A band-filling lower bound for the Hubbard model on the tetragonal lattice at n = 3/8

Spin-½ electrons move on an infinite three-dimensional lattice. The bond vectors, in the lattice basis, are of two types:
  α (in the layers): (1,0,0), (0,1,0), with t = 1
  β (between layers): (0,0,1), with t = 0.5
Each site has six bonds.

  H = −Σ_bonds t T_ij + Σ_sites U d_i,

with T_ij = Σ_σ (c†_iσ c_jσ + h.c.), n_i = n_i↑ + n_i↓ and d_i = n_i↑ n_i↓. Here U = 10. There are n = 3/8 electrons per site, and e is the ground-state energy per site. How well does Pauli's principle for the Hubbard operators bound e?

Bounds are rounded outwards (lower ones down, upper ones up). Gaps and percentages come from the printed numbers.

All sites are equivalent, so a ground state averaged over lattice symmetries and spin rotations has ⟨n_iσ⟩ = 3/16. Split c_σ into ξ_σ = c_σ(1 − n_−σ) and η_σ = c_σ n_−σ. Their mean anticommutators are 13/16 and 3/16, with no cross term. On a site Σ_σ η†η = 2d and ξ†η = 0, so for any μ and λ, H − μN is a quadratic form in (ξ, η). Each level ε of the hopping matrix gives it the block [[ε − μ, ε − λ], [ε − λ, ε − μ + 5]]. Since 0 ≤ A†A ≤ {A, A†} for any sum A of these operators, the matching block of occupations lies between 0 and diag(13/16, 3/16). Its least energy f is the sum of the negative eigenvalues of that diagonal matrix times the form's block. They solve E² − τE + D = 0, with τ the product's trace and D its determinant. With both spins,
  e ≥ 0.375μ + 2 avg f(ε),
where avg is the mean over the levels.

The band is ε = −2 cos k₁ − 2 cos k₂ − cos k₃. Let w sum the products of t over the walks of j steps from the origin to each site. By j:
    1: 1 on (−1,0,0), (0,−1,0), (0,1,0), (1,0,0); 0.5 on (0,0,−1), (0,0,1). Σw² = 4.5.
    2: 4.5 on (0,0,0); 2 on (−1,−1,0), (−1,1,0), (1,−1,0), (1,1,0); 1 on (−2,0,0), (−1,0,−1), (−1,0,1), (0,−2,0), (0,−1,−1), (0,−1,1), (0,1,−1), (0,1,1), (0,2,0), (1,0,−1), (1,0,1), (2,0,0); 0.25 on (0,0,−2), (0,0,2). Σw² = 48.375.
    3: 10.5 on 4 sites; 6.375 on (0,0,−1), (0,0,1); 3 on 16 sites; 1.5 on 8 sites; 1 on 4 sites; 0.75 on 8 sites; 0.125 on (0,0,−3), (0,0,3). Σw² = 692.8125.
    4: 48.375 on (0,0,0); 30 on 4 sites; 19.5 on 8 sites; 19 on 4 sites; 6.25 on (0,0,−2), (0,0,2); 6 on 20 sites; 4 on 8 sites; 3 on 8 sites; 2 on 8 sites; 1.5 on 8 sites; 1 on 4 sites; 0.5 on 8 sites; 0.0625 on (0,0,−4), (0,0,4). Σw² ≈ 11480.
The moment M_j = avg ε^j is (−1)^j w at the start, and M_2j = Σw². So M_2 = 4.5, M_4 = 48.375, M_6 = 692.8125 and M_8 ≈ 11480, and odd ones vanish. Numbers marked ≈ are rounded from exact fractions, which the later steps use.

A site's |t| add up to 5, so x = ε/5 lies in [−1, 1], and any polynomial p(x) ≤ f there gives a bound. It suffices that p ≤ 0, p ≤ τ and p² − τp + D ≥ 0, which exact root isolation confirms. The mean of x^j is M_j/5^j.
  μ = −1.3, λ = −3.1: τ = ε + 2.2375, D = (273/1280)ε − 2769/12800, p = −2.057x² + 1.01x − 0.124, and −0.4875 + 2(−0.124 − 2.057 × 0.18) gives e ≥ −1.4761.
  μ = −2.1, λ = −3.2: τ = ε + 3.0375, D = (273/640)ε + 18213/25600, p = −1.181x⁴ + 1.642x³ − 0.607x² + 0.025x − 0.001, and −0.7875 + 2(−0.001 − 0.607 × 0.18 − 1.181 × 0.0774) gives e ≥ −1.1909.
  μ = −1.9, λ = −3: τ = ε + 2.8375, D = (273/640)ε + 16029/25600, p = 1.814x⁶ − 1.231x⁵ − 2.649x⁴ + 2.636x³ − 0.523x² − 0.046x − 0.002, and −0.7125 + 2(−0.002 − 0.523 × 0.18 − 2.649 × 0.0774 + 1.814 × 0.04434) gives e ≥ −1.1540.
For the last, with each entry rounded from its exact value:
ε | τ | D | roots | f | p
−5 | −2.163 | −1.507 | −2.717, 0.555 | −2.717 | −2.719
−3.75 | −0.913 | −0.973 | −1.543, 0.631 | −1.543 | −1.597
−2.5 | 0.338 | −0.440 | −0.516, 0.853 | −0.516 | −0.538
−1.25 | 1.588 | 0.093 | 0.061, 1.527 | 0 | −0.073
0 | 2.838 | 0.626 | 0.241, 2.596 | 0 | −0.002
1.25 | 4.088 | 1.159 | 0.307, 3.781 | 0 | −0.016
2.5 | 5.338 | 1.693 | 0.339, 4.999 | 0 | −0.002
3.75 | 6.588 | 2.226 | 0.357, 6.230 | 0 | −0.026
5 | 7.838 | 2.759 | 0.369, 7.468 | 0 | −0.001

Upper bounds come from trial states. Uncorrelated sites, filled at random so as to minimize just the on-site terms, have energy 0. A Hartree–Fock state in a doubled cell (local spins up to 0.17, hardly any net spin) gives e ≤ −0.8281. Separate rods holding 5/9 of the bonds, in matrix-product states of bond dimension 120, give e ≤ −0.8482. A gap is the distance from a lower bound to −0.8482, relative to the energy 0.8482 gained over the uncorrelated sites.

Higher degrees use longer walks:
highest degree allowed | μ | λ | lower bound | gap | seconds
2 | −1.3 | −3.1 | −1.4761 | 74% | 0.2
4 | −2.1 | −3.2 | −1.1909 | 40% | 0.2
6 | −1.9 | −3 | −1.1540 | 36% | 0.2
8 | −1.77 | −2.87 | −1.1303 | 33% | 0.2
12 | −1.86 | −2.76 | −1.1142 | 31% | 0.4
16 | −1.79 | −2.68 | −1.1055 | 30% | 0.4
24 | −1.8 | −2.62 | −1.0998 | 30% | 0.8

Bounding the two parts of H separately gives −1.1654 for the free band (at degree 24) and 0 for the on-site term, a gap of 37%. The table's last row closes 21% of that. With λ = μ, so that no multiple of ξ†η = 0 is added to H − μ Σ c†c, degree 24 gives −1.1313 in place of −1.0998.

Anderson's bound instead spreads one cell of H − μN over equivalent terms of an operator h on the sites 011 101 110 111 121 211, numbered from 1, and takes its lowest level over all particle numbers. Sites are named by position, so 100 is the site at (1,0,0). The best weights, at μ = −0.88, round to
  h = −2(T_14 + T_24 + T_45 + T_46)/4 − 0.5 T_34 + 3.54(d_1 + d_2 + d_5 + d_6)/4 + 0.89 d_3 + 5.57 d_4 − 0.25(n_1 + n_2 + n_5 + n_6)/4 − 0.06 n_3 + 1.19 n_4.
With 0, 1, 2, … electrons the lowest levels are about 0.00, −0.72, −1.221, −1.217, −1.222, −1.203, −0.90, −0.12, 0.67, 1.46, 2.26, 4.80, 11.76. The proved minimum gives e ≥ −1.2221 − 0.88 × 0.375 = −1.5521. A separate certificate, not shown, has less rounded coefficients, and its own minimum over all particle numbers gives −1.5507.
Below, U varies, and new upper bounds are from mean-field states.
U | separate parts | degree 24 | cluster | upper bound
2.5 | −1.1654 | −1.1195 | −1.6720 | −1.0660
5 | −1.1654 | −1.1081 | −1.6194 | −0.9781
10 | −1.1654 | −1.0998 | −1.5507 | −0.8482
20 | −1.1654 | −1.0922 | −1.4809 | −0.8220
40 | −1.1654 | −1.0863 | −1.4257 | −0.8220
The cluster never beats the degree-24 bound here.

Result: −1.0998 ≤ e ≤ −0.8482, a gap of 30%. The lower bound comes from band filling at degree 24, by a separate certificate that is not shown. The best mean-field energy found, −0.8281, is too high by 0.0201 to 0.2717.